Rydberg blockade on an 11-site fragment of the body-centred cubic lattice, at detuning Δ = 0

Among 11 atoms, the blockaded pairs are 1–2, 1–4, 2–5, 2–6, 2–7, 3–7, 4–6, 4–7, 4–8, 5–9, 6–9, 6–10, 7–9, 7–10, 8–10, 9–11, 10–11. No such pair may be doubly excited. In units of half the Rabi frequency, H = −Σ σˣᵢ − Δk on the allowed configurations, where k counts excited atoms and Δ = 0. Bound the lowest energy E₀.

Bounds, including those on Hψ/ψ, ⟨k⟩ and the cliques' levels, are rounded outwards (lower ones down, upper ones up). Widths come from the printed bounds.

Keeping the blockade only inside the cliques {1}, {2,5}, {3,7}, {4,6}, {8,10}, {9,11} enlarges the space, which can only lower the energy. Each clique is then a superatom whose drive grows as √size, with lowest level −√2 > −1.415 and −√1 = −1, so E₀ ≥ −5×1.415 − 1 = −8.075.

Off-diagonal elements are ≤ 0, so E₀ ≥ min Hψ/ψ for any ψ > 0 (Barta). The N(k) configurations with k excitations leave at most F(k) atoms free to be excited. Take ψ = 0.75ᵏ. Then Hψ/ψ (last column) is lowest for an excited set that leaves the most free:
k | N | such a set | its free atoms | F | −k/0.75 − 0.75F ≥
0 | 1 | {} | {1…11} | 11 | −8.25
1 | 11 | {3} | {1,2,4,5,6,8,9,10,11} | 9 | −8.09
2 | 38 | {1,3} | {5,6,8,9,10,11} | 6 | −7.17
3 | 56 | {1,3,5} | {6,8,10,11} | 4 | −7
4 | 38 | {1,5,6,8} | {3,7,11} | 3 | −7.59
5 | 12 | {1,5,6,8,11} | {3,7} | 2 | −8.17
6 | 2 | {1,3,5,6,8,11} | {} | 0 | −8
So this ψ gives E₀ ≥ −8.25. From above, ψ = 0.7ᵏ weights the rows by N×0.49ᵏ ≈ 1, 5.39, 9.12, 6.59, 2.19, 0.339, 0.0277. The unrounded weights give ⟨k⟩ ≥ 2.190, so E₀ ≤ −(2/0.7)⟨k⟩ ≤ −6.25.

Now let ψ be any function of k. Barta gives E₀ ≥ −7.42 if every ratio r(k) = ψ(k+1)/ψ(k) has F(k)r(k) ≤ 7.42 − k/r(k−1). Rounding each down:
  r(0) = 7.42/11 → 0.6745
  r(1) = (7.42 − 1/0.6745)/9 → 0.6597
  r(2) = (7.42 − 2/0.6597)/6 → 0.7313
  r(3) = (7.42 − 3/0.7313)/4 → 0.8294
  r(4) = (7.42 − 4/0.8294)/3 → 0.8657
  r(5) = (7.42 − 5/0.8657)/2 → 0.8221
and finally 7.42 − 6/0.8221 ≈ 0.12 ≥ 0. This is a tridiagonal eigenproblem with squared off-diagonals (k+1)F(k) = 11, 18, 18, 16, 15, 12. Rayleigh's upper bound replaces F(k) by its mean (k+1)N(k+1)/N(k), giving 11, 2²×38/11 ≈ 13.8, 3²×56/38 ≈ 13.3, 4²×38/56 ≈ 10.9, 5²×12/38 ≈ 7.89, 6²×2/12 ≈ 6.00.

Or each excited atom brings its own factor:
atoms | neighbours | factor | true occupation ≈
3 | 3: {7} | 0.71 | 0.30
1, 5, 8, 11 | 1: {2,4} | 0.78 | 0.42
2, 4, 9, 10 | 2: {1,5,6,7} | 0.62 | 0.03
6 | 6: {2,4,9,10} | 0.78 | 0.38
7 | 7: {2,3,4,9,10} | 0.71 | 0.18
Of the 158 configurations, none is worse than the first of these three:
  {2,3,4,9,10} excited, none free: −4/0.62 − 1/0.71 ≥ −7.861
  {1,5,6,8,11} excited, {3,7} free: −5/0.78 − 2×0.71 ≥ −7.831
  {1,5,6,7,8,11} excited, none free: −5/0.78 − 1/0.71 ≥ −7.819
So E₀ ≥ −7.861, against −8.25 with one factor.

Barta's and Rayleigh's bounds, each optimized separately, with parameters counted after symmetry and widths relative to the 6.5871 that driving provably gains:
  ψ(k), from the two tridiagonal eigenvalues (6 parameters): [−7.4175, −6.3031], 17%
  a factor per excited atom (5 parameters): [−7.8174, −6.5625], 19%
  × a function of k (10 parameters): [−7.0606, −6.5684], 7.5%
  × a factor per free atom (14 parameters): [−6.6949, −6.5845], 1.7%
  × second-neighbour pair factors (20 parameters): [−6.6613, −6.5854], 1.2%
  eigenvector (all 158 configurations): [−6.5872, −6.5871]

Elsewhere ψ(k) gives [−2.46, −2.28] at Δ = −4, [−15.78, −14.29] at Δ = 2 and [−120.60, −120.29] at Δ = 20. For large Δ the ends approach −6Δ − 12/Δ and −6Δ − 6.00/Δ.